A one-dimensional cluster A₂BC with contact forces

The real line holds two bosons A of mass 5, one particle B of mass 2 and a fixed centre C. H = Σpᵢ²/2mᵢ + Σgᵢⱼδ(xᵢ − xⱼ) over six pairs (ħ = 1), where g(AA) = −4, g(AB) = −1, g(AC) = −2 and g(BC) = −3. Is A₂BC stable, and where is the bottom E of its spectrum?

Decimal bounds, including those on the margin of stability, are rounded outwards (lower ones down, upper ones up). Percentages come from the printed bounds.

A pair of reduced mass μ has the cusp exp(−κ|x|), with κ = −μg: κ(AA) = 4 × 5/2 = 10, κ(AB) = 1 × 10/7 = 10/7, κ(AC) = 2 × 5 = 10 and κ(BC) = 3 × 2 = 6. So A₂ is bound at −½ × 10 × 4 = −20, AB is bound at −½ × 10/7 × 1 = −5/7, AC is bound at −½ × 10 × 2 = −10 and BC is bound at −½ × 6 × 3 = −9.

Share each particle's kinetic energy equally among its attractive pairs (three for A, three for B), which then have reduced masses μ(AA) = 15/2, μ(AB) = 30/7, μ(AC) = 15 and μ(BC) = 6. That gives E ≥ −Σμg²/2 = −1059/7 ≥ −151.2858.

Barta: E is at least the least Hψ/ψ of any positive ψ. The product ψ of the six cusps cancels every δ, and decays in each gap at the rate a = Σκ of the pairs spanning it. With vᵢ = −∂ᵢ ln ψ/mᵢ, the six orderings up to reflection have
ordering | a | v | Hψ/ψ = −Σ½mv² | probability, rounded to sum to 1
AABC | 150/7, 160/7, 26 | −30/7, −2/7, −11/7, 0 | −2250/49 − 10/49 − 121/49 = −2381/49 | 0.0976
AACB | 150/7, 160/7, 62/7 | −30/7, −2/7, 0, 31/7 | −2250/49 − 10/49 − 961/49 = −3221/49 | 0.2866
ABAC | 150/7, 192/7, 26 | −30/7, −3, 2/7, 0 | −2250/49 − 9 − 10/49 = −2701/49 | 0.0814
ABCA | 150/7, 192/7, 150/7 | −30/7, −3, 0, 30/7 | −2250/49 − 9 − 2250/49 = −4941/49 | 0.0987
ACAB | 150/7, 192/7, 62/7 | −30/7, 0, 26/7, 31/7 | −2250/49 − 1690/49 − 961/49 = −4901/49 | 0.2388
BAAC | 62/7, 192/7, 26 | −31/7, −26/7, 2/7, 0 | −961/49 − 1690/49 − 10/49 = −2661/49 | 0.1969
The least value, in ABCA, proves E ≥ −4941/49 ≥ −100.8368. The probabilities go as 1/Πa, and averaging with their unrounded values gives E ≤ −23886/329 ≤ −72.6018.

The v need not be a gradient. Squaring ∂ᵢ + mᵢvᵢ proves E ≥ −max Σ½mv² whenever the separation speeds of two neighbours, before and after their exchange, add up to at least −2g: 8 for AA, 2 for AB, 4 for AC and 6 for BC. The centre C keeps v = 0. The optimum rounds to this, with v reversed and negated in mirror images.
ordering | v | Σ½mv²
AABC | −5.2, −1.2, −1.94, 0 | 74.9636
AACB | −4.78, −0.78, 0, 4.06 | 75.1256
ABAC | −4.99, −3.45, −0.71, 0 | 75.413
ABCA | −3.95, −3, 0, 3.29 | 75.0665
ACAB | −3.52, 0, 3.22, 4.27 | 75.1299
BAAC | −4.94, −4.48, −0.48, 0 | 75.1556
In ACAB, for instance, AC has 3.52 + 0.48 = 4 with CAAB, CA has 3.22 + 0.78 = 4 with AACB and AB has 1.05 + 0.95 = 2 with ACBA. Hence E ≥ −75.413.

For an upper bound, let the rate in a gap depend freely on the two groups that it separates: a = 21 for A–ABC, 8.7 for B–A₂C, 29.8 for C–A₂B, 25.6 for A₂–BC and 27.3 for AB–AC.
ordering | probability | v | Σ½mv² | contacts Σga
AABC | 0.0822 | −4.2, −0.92, −2.1, 0 | 50.63 | −84 − 25.6 − 89.4 = −199
AACB | 0.2815 | −4.2, −0.92, 0, 4.35 | 65.14 | −84 − 51.2 − 26.1 = −161.3
ABAC | 0.0771 | −4.2, −3.15, −0.5, 0 | 54.65 | −21 − 27.3 − 59.6 = −107.9
ABCA | 0.1093 | −4.2, −3.15, 0, 4.2 | 98.12 | −21 − 81.9 − 42 = −144.9
ACAB | 0.2639 | −4.2, 0, 3.72, 4.35 | 97.62 | −42 − 54.6 − 8.7 = −105.3
BAAC | 0.1860 | −4.35, −3.72, −0.5, 0 | 54.14 | −8.7 − 109.2 − 59.6 = −177.5
The unrounded entries give E ≤ −73.4499, and sums of 3, 8 and 24 such functions, with identical particles told apart and then symmetrized, give −73.7231, −74.1046 and −74.2550 (1.3 s).

Against E ≤ −74.2550, relative gaps are 104% for shared kinetic energy, 36% for Barta and 1.2% for the unrounded v, whose bound is −75.1317 (20 ms). Uncertified, the optimum's multipliers (and the trial state) give probability 0.310 (0.284) to ACAB, 0.274 (0.278) to AACB and 0.157 (0.174) to BAAC, the trial state's three likeliest orderings, while ⟨δ⟩ is 13.25 (13.02) for AA, 6.19 (6.09) for AB, 15.29 (15.15) for AC and 7.90 (7.90) for BC.

The same bound on the fragments gives thresholds of at least −55.5556 for B + A₂C, −29 for A₂ + BC, at least −23.3009 for A + ABC, at least −22.8849 for C + A₂B and −75/7 for AB + AC. So A₂BC is stable, by at least 18.6994, or about 25% of |E|.